Three lower bounds compared for a linear-plus-cubic potential on the line

(a) A particle on the line has H = −d²/dx² + V with V = |x|³/4 + 2|x| (ħ²/2m = 1). E₀ is its lowest energy among odd states. Bound E₀ by a solvable potential, by a factorization and by Temple's inequality.
(b) As in (a), with V = |x|³/4 + 9|x|.

Bounds are rounded outwards (lower ones down, upper ones up), and energy variances are rounded up. Gaps, percentages and ratios of misses come from the rounded numbers as printed.

(a) Writing ψ = xf(|x|) makes f a radial function in 3 dimensions, with ∇²f = f″ + 2f′/x and weight x². Below, x stands for |x|.

The isotonic potential V₀ = 81x²/64 − 15/(256x²) has levels eₙ = (9/8)(4n + 23/8). Since
  x²(V − V₀ − 15/16) = x⁵/4 − 81x⁴/64 + 2x³ − 15x²/16 + 15/256 = (x − 1/2)²[(x − 17/8)²(x/4 + 23/576) + (1/144)(x − 43/16)²] + x²/128 + 1/1024 ≥ 0
min–max gives E₀ ≥ 207/64 + 15/16 = 267/64.

For real W(x), integrating ‖f′ + Wf‖² by parts gives H = A†A + U, with A = d/dx + W and U = V + div W − W², where div W = W′ + 2W/x (it is enough to treat f that vanish near x = 0). As A†A ≥ 0, E₀ ≥ inf U, and a number lies under U if the difference can be written with no negative term. With W = bx + a, U = x³/4 − b²x² + (2 − 2ab)x + 3b − a² + 2a/x, and inf U is largest near a = 0.123 and b = 1.06. For W = 21x/20 + 21/160,
  div W = 63/20 + 21/(80x) and W² = 441x²/400 + 441x/1600 + 441/25600
  U = x³/4 − 441x²/400 + 2759x/1600 + 80199/25600 + 21/(80x)
  x(U − 851/200) = x⁴/4 − 441x³/400 + 2759x²/1600 − 28729x/25600 + 21/80 = (x − 31/20)²[(1/4)(x − 131/200)² + 199/160000] + 603x/640000 + 1463/800000 ≥ 0
so E₀ ≥ 851/200 = 4.255.

Let E₁ be the next level in this sector. The isotonic potential V₀ = 81x²/64 − 15/(256x²) has levels eₙ = (9/8)(4n + 23/8). Since
  x²(V − V₀ − 7/8) = x⁵/4 − 81x⁴/64 + 2x³ − 7x²/8 + 15/256 = (x − 1/2)²[(x − 13/6)²(x/4 + 35/9024) + (3/47)(x − 265/144)²] + 17x²/256 + x/256 ≥ 0
min–max gives E₁ ≥ 495/64 + 7/8 = 551/64 > 17/2. If E₁ ≥ ρ, then (H − E₀)(H − ρ) ≥ 0, so a state of mean energy η < ρ and variance σ² gives Temple's bounds η − σ²/(ρ − η) ≤ E₀ ≤ η.

For f = (1 + 2x)φ with φ = e^(−2x), (H − 4)f = (x⁴/2 + x³/4 + 4x² − 14x + 8)φ. Averaging over the normalized φ², ⟨xⁿ⁺¹⟩/⟨xⁿ⟩ = (n + 3)/4, so ⟨x⟩ = 3/4, ⟨x²⟩ = 3/4, ⟨x³⟩ = 15/16, ⟨x⁴⟩ = 45/32, ⟨x⁵⟩ = 315/128, ⟨x⁶⟩ = 315/64, ⟨x⁷⟩ = 2835/256 and ⟨x⁸⟩ = 14175/512. Then
  ‖f‖² = ⟨4x² + 4x + 1⟩ = 3 + 3 + 1 = 7
  (f, (H − 4)f) = ⟨x⁵ + x⁴ + 33x³/4 − 24x² + 2x + 8⟩ = 315/128 + 45/32 + 495/64 − 18 + 3/2 + 8 = 397/128
  ‖(H − 4)f‖² = ⟨x⁸/4 + x⁷/4 + 65x⁶/16 − 12x⁵ + 17x⁴ − 108x³ + 260x² − 224x + 64⟩ = 14175/2048 + 2835/1024 + 20475/1024 − 945/32 + 765/32 − 405/4 + 195 − 168 + 64 = 28283/2048
so η = 4 + (397/128)/7 = 3981/896 and σ² = (28283/2048)/7 − (397/896)² < 1.78. Thus E₀ ≥ 3981/896 − 1.78/(17/2 − 3981/896) > 4.004.

So 4.255 ≤ E₀ ≤ 4.444, a gap of 4.4% of the height above the bottom of the well. Numerically (uncertified) E₀ ≈ 4.2858. On the same scale the lower bounds 4.171, 4.255 and 4.004 miss it by 2.7%, 0.72% and 6.6%, and the upper by 3.7%. Here the factorization comes 0.1148/0.0308 ≈ 3.7 times closer than the solvable potential.

(b) The Coulomb potential V₀ = −4/x has levels eₙ = −4/(n + 1)². Since
  x(V − V₀ − 12) = x⁴/4 + 9x² − 12x + 4 = 9(x − 2/3)² + x⁴/4 ≥ 0
min–max gives E₀ ≥ −4 + 12 = 8.

With W = bx + a, U = x³/4 − b²x² + (9 − 2ab)x + 3b − a² + 2a/x, and inf U is largest near a = 0.715 and b = 1.54. For W = 3x/2 + 3/4,
  div W = 9/2 + 3/(2x) and W² = 9x²/4 + 9x/4 + 9/16
  U = x³/4 − 9x²/4 + 27x/4 + 63/16 + 3/(2x)
  x(U − 389/40) = x⁴/4 − 9x³/4 + 27x²/4 − 463x/80 + 3/2 = (1/4)(x² − 9x/2 + 9/4)² + (9/16)(x − 29/45)² + 11/14400 ≥ 0
so E₀ ≥ 389/40 > 9.72.

The isotonic potential V₀ = 25x²/9 − 2/(9x²) has levels eₙ = (5/3)(4n + 7/3). Since
  x²(V − V₀ − 9/2) = x⁵/4 − 25x⁴/9 + 9x³ − 9x²/2 + 2/9 = (x − 2/5)²[(1/4)x(x − 232/45)² + 512x/2025 + 25/18] + 47x²/1125 + 14x/1875 ≥ 0
min–max gives E₁ ≥ 95/9 + 9/2 = 271/18 > 15.

For f = (1 + 3x)φ with φ = e^(−3x), (H − 10)f = (3x⁴/4 + x³/4 + 27x² − 48x + 17)φ. Averaging over the normalized φ², ⟨xⁿ⁺¹⟩/⟨xⁿ⟩ = (n + 3)/6, so ⟨x⟩ = 1/2, ⟨x²⟩ = 1/3, ⟨x³⟩ = 5/18, ⟨x⁴⟩ = 5/18, ⟨x⁵⟩ = 35/108, ⟨x⁶⟩ = 35/81, ⟨x⁷⟩ = 35/54 and ⟨x⁸⟩ = 175/162. Then
  ‖f‖² = ⟨9x² + 6x + 1⟩ = 3 + 3 + 1 = 7
  (f, (H − 10)f) = ⟨9x⁵/4 + 3x⁴/2 + 325x³/4 − 117x² + 3x + 17⟩ = 35/48 + 5/12 + 1625/72 − 39 + 3/2 + 17 = 463/144
  ‖(H − 10)f‖² = ⟨9x⁸/16 + 3x⁷/8 + 649x⁶/16 − 117x⁵/2 + 1461x⁴/2 − 5167x³/2 + 3222x² − 1632x + 289⟩ = 175/288 + 35/144 + 22715/1296 − 455/24 + 2435/12 − 25835/36 + 1074 − 816 + 289 = 82159/2592
so η = 10 + (463/144)/7 = 10543/1008 and σ² = (82159/2592)/7 − (463/1008)² < 4.32. Thus E₀ ≥ 10543/1008 − 4.32/(15 − 10543/1008) > 9.50.

So 9.72 ≤ E₀ ≤ 10.46, a gap of 7.2% of the height above the bottom of the well. Numerically (uncertified) E₀ ≈ 10.284. On the same scale the lower bounds 8.00, 9.72 and 9.50 miss it by 22%, 5.5% and 7.6%, and the upper by 1.7%. Here the factorization comes 0.784/0.564 ≈ 1.4 times closer than Temple's inequality.